Second-order bounds on the dipole moment μ_z of ScCl

ScCl has a bond of 2.23 Å, with z pointing from Sc to Cl. Ĥ is the Coulomb Hamiltonian of 8 electrons (30 more are frozen) in 9 orbitals: 10σ² 4π⁴ 11σ² of Hartree–Fock (RHF) in def2-TZVP, and the 5 virtual combinations closest to the MINAO space. Its rounded integrals define a finite-basis problem, not the continuum one. Energies are in Eh, with totals counted from E(RHF) = −1219.306 Eh. The Fock levels are 10σ −0.493 (91% on Cl), 4π −0.457 (95% on Cl), 11σ −0.245 (99% on Sc), 1δ 0.084 (100% on Sc), 5π 0.109 (95% on Sc) and 12σ 0.121 (86% on Sc). Percentages are uncertified weights of orbitals on atoms and, below, of vectors in excitations i → a of the RHF determinant (only the largest are listed).

ψ is the lowest of 1380 ¹A₁ states (in C₂v), and A is the dipole moment μ_z, Σqz over all charges q, about the centre of nuclear charge (in D). Operators are projected on these states. Enclose ⟨A⟩ in ψ with a width quadratic in the error of the trial states φ: configuration interaction truncated by excitation rank. A sharp floor under the second level may be used. Bounds are rounded outwards. Widths are taken from the printed bounds; other table entries, intermediate steps and diagnostics use unrounded values.

As exceptions, shares of the width and ratios quoted in the text come from the printed numbers. The bound s on the sine of φ's angle to ψ is rounded up.

The one-electron matrix of A has the rounded eigenvalues −6.01, −5.62 (×2), 4.78, 4.79 (×2), 4.9 (×2), 7.48, and the frozen electrons add 16.05. Filling the unrounded ones from either end with 4 pairs gives A₋ = −8.9 ≤ A ≤ A₊ = 60.2. The second ¹A₁ level (90% 11σ → 1δ), rounded down, is β = 0.010. A verified Cholesky factorization of Ĥ − β plus a rank-one term proves that only ψ lies below it (this step needs the whole matrix, and is not timed below). Let E and a be the means in φ, r = (Ĥ − E)φ, σ = ‖r‖ and f = (A − a)φ. By Temple and Eckart, the sine of φ's angle to ψ is at most s = σ/√(σ² + (β − E)²).

For x ⊥ φ, subtracting [Ĥ, |x⟩⟨φ| − |φ⟩⟨x|] from A leaves ⟨A⟩ unchanged since ψ is an eigenstate (the hypervirial theorem). In φ, the mean becomes a′ = a − 2⟨r, x⟩ and the spread ρ = ‖f − Kx‖, where K is Ĥ − E projected off φ. Splitting ψ along and across φ then puts ⟨A⟩ between a′ ∓ 2sρ + s²(A∓ − a′ ∓ 2σ‖x‖), and solving Kx ≈ f removes the term linear in s.

CISDTQ5 has E = −0.0171 and σ = 0.001200, so s = 0.001200/√(0.001200² + 0.0271²) < 0.0444. It has a = −2.710, ‖f‖ = 5.740 and ⟨r, f⟩ = 1.44×10⁻⁵. On f, K has mean 0.33037 and root mean square 0.35435, so the best multiple is x = (0.33037/0.35435²) f = 2.63 f, with ρ = 5.740×√(1 − (0.33037/0.35435)²) ≈ 2.08. With x minimizing ρ among m vectors f, Kf, …:
m | ms | ρ | ‖x‖ | a′ | 2sρ | lower | upper
0 | – | 5.74 | 0 | −2.710 | 0.509 | −3.3 | −2.0
1 | 5 | 2.08 | 15.1 | −2.710 | 0.184 | −2.91 | −2.40
2 | 9 | 1.77 | 16.5 | −2.710 | 0.157 | −2.88 | −2.42
4 | 13 | 1.44 | 18.4 | −2.710 | 0.128 | −2.86 | −2.45
8 | 19 | 0.423 | 25.3 | −2.710 | 0.0375 | −2.77 | −2.54
16 | 27 | 0.0478 | 26.3 | −2.710 | 0.00424 | −2.73 | −2.58
32 | 43 | 0.000688 | 26.3 | −2.710 | 6.10×10⁻⁵ | −2.73 | −2.58

At m = 16 the bounds are −2.710 − 0.00424 − 0.00196×(6.19 + 0.063) and −2.710 + 0.00424 + 0.00196×(62.91 + 0.063). The two terms in ρ are then 5.7% of the width, against 78% at m = 0. The last x is 56% 11σ → 12σ, 18% 4π → 5π and 15% 10σ → 12σ, and its largest contributions to a′ − a are −1.3×10⁻⁵ (10σ² 4π² 11σ² → 1δ² 5π² 12σ²), −9.0×10⁻⁶ (10σ 4π³ 11σ² → 1δ² 5π³ 12σ) and 1.4×10⁻⁶ (10σ 4π⁴ 11σ → 5π⁴ 12σ²).

Diagonalization gives −2.71, from which these errors are counted. Each row uses the first m within 15% of its best width (before clipping to A's range), and the last column divides its width by 0.333, the distance from RHF's −3.043 to the uncertified true −2.710 (A₋ or A₊ marks a bound no better than that):
φ | dimension | σ | s | error of a | of the last a′ | width at m = 0 | m used | lower | upper | relative width
RHF | 1 | 0.102 | 0.996 | −0.33 | −0.035 | 69 | 0 | A₋ | A₊ | 210
CISD | 68 | 0.0460 | 0.872 | −0.014 | −0.014 | 65 | 2 | A₋ | 51 | 180
CISDT | 280 | 0.0109 | 0.374 | −0.0032 | −0.00057 | 19 | 8 | −5 | 7 | 36
CISDTQ | 723 | 0.00552 | 0.200 | −8.3×10⁻⁵ | −9.3×10⁻⁵ | 7.4 | 8 | −3.2 | 0.1 | 9.9
CISDTQ5 | 1125 | 0.00120 | 0.0444 | 1.6×10⁻⁵ | −2.5×10⁻⁶ | 1.3 | 16 | −2.73 | −2.58 | 0.45

For RHF the commutator gains less than 15%. From CISD to CISDTQ5, s falls 20-fold, the plain width 50-fold and the corrected one 400-fold. The RHF value, −3.043, is first excluded by CISDTQ5, and that proves that correlation in this space raises ⟨A⟩ by 0.31 to 0.47 D. ⟨A⟩ is negative, as CISDTQ5 is the first to prove, so that the Cl end is the negative one. Of the uncertified shift, 0.333, changes of occupation (chiefly 4π −0.013, 11σ −0.064, 1δ +0.037, 5π +0.014 and 12σ +0.035) supply 0.128. The other 0.205 is off-diagonal, A_pq times the density matrix, with its largest terms from 4π–5π (4×1.71×0.0320 ≈ 0.22), 11σ–12σ (2×1.34×(−0.0449) ≈ −0.12) and 10σ–12σ (2×2.81×0.0183 ≈ 0.10).

Changing Sc–Cl from 2.23 Å, with new orbitals, CISDTQ5 gives:
Sc–Cl | RHF | range | s | m | ρ | a′ | lower | upper
2.00 Å | −1.88 | [−8.2, 55.2] | 0.037 | 16 | 0.022 | −1.382 | −1.394 | −1.303
2.50 Å | −4.74 | [−10.2, 65.9] | 0.055 | 16 | 0.082 | −4.60 | −4.63 | −4.38
2.70 Å | −6.1 | [−11.3, 70.1] | 0.063 | 16 | 0.099 | −6.09 | −6.12 | −5.77

So ⟨A⟩ falls at each step from 2.00 Å to 2.70 Å.